Anticommutation bounds for the Kitaev model in a field on a 12-site fragment of the honeycomb lattice

With Pauli matrices X, Y, Z on 12 sites, H is the sum of
XᵢXⱼ on i–j = 4–5, 7–9
3YᵢYⱼ on i–j = 2–3, 4–7, 5–8, 9–10, 11–12
3ZᵢZⱼ on i–j = 1–4, 2–5, 6–7, 8–10, 9–11
−2Zᵢ on every site
Bound its lowest eigenvalue E₀.

Bounds, including those on the stars' eigenvalues, are rounded outwards (lower ones down, upper ones up). Percentages come from the printed bounds.

The 24 terms alone give E₀ ≥ −2×1 − 10×3 − 12×2 = −56. If strings P anticommute in pairs, (Σ cP)² = Σ c². Split H into such groups, and add up their minima:
  X₄X₅ + 3Y₄Y₇ + 3Z₁Z₄ ≥ −√19
  X₇X₉ + 3Y₉Y₁₀ + 3Z₉Z₁₁ ≥ −√19
  3Y₂Y₃ + 3Z₂Z₅ ≥ −√18
  3Y₅Y₈ + 3Z₈Z₁₀ ≥ −√18
  3Y₁₁Y₁₂ − 2Z₁₁ ≥ −√13
  the 12 terms left, one by one, ≥ −25
So E₀ ≥ −2×√19 − 2×√18 − √13 − 3 − 11×2 ≥ −45.809.

Halving some terms between two groups does better:
  0.5X₄X₅ + 1.5Y₄Y₇ + 3Z₁Z₄ ≥ −√11.5
  0.5X₄X₅ + 1.5Y₅Y₈ + 3Z₂Z₅ ≥ −√11.5
  0.5X₇X₉ + 1.5Y₄Y₇ + 3Z₆Z₇ ≥ −√11.5
  0.5X₇X₉ + 1.5Y₉Y₁₀ + 3Z₉Z₁₁ ≥ −√11.5
  1.5Y₂Y₃ − 2Z₂ ≥ −2.5
  1.5Y₂Y₃ − 2Z₃ ≥ −2.5
  1.5Y₅Y₈ − 2Z₅ ≥ −2.5
  1.5Y₉Y₁₀ + 3Z₈Z₁₀ ≥ −√11.25
  1.5Y₁₁Y₁₂ − 2Z₁₁ ≥ −2.5
  1.5Y₁₁Y₁₂ − 2Z₁₂ ≥ −2.5
  the 7 terms left, one by one, ≥ −14
So E₀ ≥ −4×√11.5 − 5×2.5 − √11.25 − 7×2 ≥ −43.419.

Or split H into stars, each with the field on a site and half of each of its bonds. Their lowest eigenvalues are at least −3.5 for {1,6}, −3.808 for {2,8,10,11}, −2.5 for {3,12} and −3.841 for {4,5,7,9}, so E₀ ≥ −42.596.

From above, take a stabilizer state with Z₁ = Z₂ = Z₃ = Z₆ = Z₁₀ = Z₁₁ = Z₁₂ = +1 and Y₄Y₇ = Y₅Y₈ = Z₉Z₁₁ = −1. Then Z₉ = Z₉Z₁₁·Z₁₁ = −1 (frustrated). The other 13 terms average 0, as each anticommutes with one of these (X₄X₅ with Y₄Y₇, X₇X₉ with Y₄Y₇, Y₂Y₃ with Z₂, Y₉Y₁₀ with Z₁₀, Y₁₁Y₁₂ with Z₁₁, Z₁Z₄ with Y₄Y₇, Z₂Z₅ with Y₅Y₈, Z₆Z₇ with Y₄Y₇, …). So E₀ ≤ −3×3 − 7×2 + 2 = −21.

A Lanczos vector on 4096 states certifies E₀ ≤ −25.61048. Relative to that upper bound, the groups are 70% off, the stars 66% and the stabilizer state 18%. A moment bound minimizes ⟨H⟩ requiring only ⟨O†O⟩ ≥ 0, for O in the span of 1 and:
  the 36 single Paulis (62 moments after symmetry): E₀ ≥ −36.082, 41% off
  the 24 terms, knowing only which anticommute (Lovász): E₀ ≥ −42.291, 65% off
  the terms, with their true products (134 moments): E₀ ≥ −27.227, 6.3% off
  + all strings on a site or bond (508 moments, 0.3 s): E₀ ≥ −25.957, 1.4% off
  + products of touching terms (625 moments, 0.4 s): E₀ ≥ −25.674, 0.25% off
  + products of any two terms (3594 moments, 34 s): E₀ ≥ −25.6107, <0.001% off

Uncertified means of each type of term:
term | Lovász | last relaxation | a ground state
XX | −0.118 | −0.200 | −0.199
YY | −0.403 | −0.734 | −0.734
ZZ | −0.921 | −0.409 | −0.408
Z | 0.925 | 0.336 | 0.336